10 + 6 unequal charges on the sphere S² with the Riesz repulsion 1/r²

16 classical particles lie on the unit sphere in ℝ³: 10 of kind A with charge q = 1 and 6 of kind B with charge q = 2. A pair at chord distance r has the energy qq′ times 1/r². Enclose the lowest total energy E₀.

Bounds are rounded outwards (lower ones down, upper ones up). Unless stated otherwise, gaps come from the printed bounds.

With t = x·y = 1 − r²/2, two unit charges have f(t) = 1/(2 − 2t). The zonal polynomials of S² are P₁ = t, P₂ = (3t² − 1)/2, P₃ = (5t³ − 3t)/2, P₄ = (35t⁴ − 30t² + 3)/8, … By the addition theorem, Σ_ij z_i z_j P_k(t_ij) ≥ 0 for any weights z.

First take z = q. Then any h = Σ c_k P_k ≤ f with c₁, c₂, … ≥ 0 gives E₀ ≥ [484c₀ − 34h(1)]/2, as Σq = 22 and Σq² = 34. That is the Delsarte–Yudin problem for M = 242/17 ≈ 14.235 equal particles. If their low multipoles vanished, a particle's partners would have Σ t^j = M⟨t^j⟩ − 1, with the uniform average ⟨t^j⟩, that is −1, 3.7451, −1, 1.8471, −1, 1.0336, … The best h of degree m touches f at the nodes t of their Gauss or Radau rule, with weights w, and proves 17 Σ w f. The table uses the unrounded t and w.
m | t (w) | f(t) | lower bound
1 | −0.076 (13.24) | 0.4649 | 104.5
2 | −1 (3.24), 0.224 (9.99) | 0.2500, 0.6446 | 123.2
3 | −0.625 (6.34), 0.429 (6.9) | 0.3077, 0.8761 | 135.87
4 | −1 (1.33), −0.396 (6.31), 0.505 (5.6) | 0.2500, 0.3581, 1.010 | 140.16
5 | −0.851 (2.72), −0.254 (5.45), 0.531 (5.07) | 0.2702, 0.3988, 1.067 | 141.32

A single h touches f at the same t for all pairs, whatever their charges. Instead give pairs of the kinds a and b their own h_ab = c_ab + Σ G_k[a, b] P_k ≤ f. If the matrices G_k are positive semidefinite, each multipole term T_k = ½ Σ_ij q_i q_j G_k[a_i, a_j] P_k(t_ij) is nonnegative, and E is a constant plus Σ_pairs qq′(f − h_ab) + Σ T_k. A certificate of degree 4, checked in interval arithmetic, is
h_AA = 0.8199 + 1.127 P₁ + 0.885 P₂ + 0.543 P₃ + 0.215 P₄
h_AB = 0.7908 + 1.002 P₁ + 0.718 P₂ + 0.381 P₃ + 0.123 P₄
h_BB = 0.7543 + 0.891 P₁ + 0.583 P₂ + 0.268 P₃ + 0.071 P₄
The G_k pass an exact positivity test, with determinants 0.00015, 0.00043, 0.00036, 0.00014. The constant is qq′c_ab for each pair, less ½q² Σ_k G_k[a, a] for each particle:
E₀ ≥ 45 × 0.8199 + 120 × 0.7908 + 60 × 0.7543 − 5 × 2.77 − 12 × 1.813 = 141.4435.

Semidefinite programs give the best certificates. The middle columns are the dual optimum's nearest shell with at least 0.05 partners, as t (partners), and are uncertified.
degree | A around A | A around B | B around B | lower bound | seconds
1 | −0.024 (9) | −0.072 (10) | −0.122 (5) | 104.7 | 0.07
2 | 0.297 (6.17) | 0.229 (8.13) | 0.156 (3.46) | 123.6 | 0.1
4 | 0.614 (3.63) | 0.512 (4.17) | 0.389 (2.37) | 141.54 | 0.2
5 | 0.668 (2.64) | 0.544 (4.12) | 0.392 (2.03) | 143.432 | 0.2
6 | 0.667 (2.06) | 0.551 (4.74) | 0.393 (1.35) | 143.591 | 0.3
10 | 0.66 (2.06) | 0.556 (4.71) | 0.425 (1.15) | 143.690 | 0.5
18 | 0.659 (2.06) | 0.556 (4.7) | 0.426 (1.15) | 143.690 | 0.98

The best of 800 numerical descents (point group C2v) has its nearest pairs in these ranges (up to four in a row).
pairs | t (partners) | energy of all such pairs
A around A | 0.68 to 0.66 (2.2), 0.57 (0.4), 0.02 to −0.03 (2.4), −0.1 (0.8) | 31.8402
A around B | 0.6 to 0.49 (4), −0.09 to −0.11 (1.67), −0.28 to −0.31 (1.33), −0.51 (0.67) | 79.7018
B around B | 0.48 (0.33), 0.42 (1.33), −0.13 (0.67), −0.25 to −0.3 (1.67) | 32.3875
So 143.690 ≤ E₀ ≤ 143.930. Relative to the upper bound, the gap is 1.8% with a single h of degree 5, and with matrices 27% at degree 1, 14% at 2, 1.7% at 4, 0.35% at 5, 0.24% at 6, 0.17% at 10 and 0.17% at 18.

From unrounded values, the last gap comes from f − h on AB pairs (23%), f − h on AA pairs (17%), T₆ (10%), T₁ (10%) and other terms, each no larger (40% in all). In the degree-18 certificate, the top eigenvectors of G₁, G₂, …, times the charges, weight a B 1.72, 1.54, 1.32, 1.03, 0.65, −0.04 times as much as an A, against the charge ratio 2.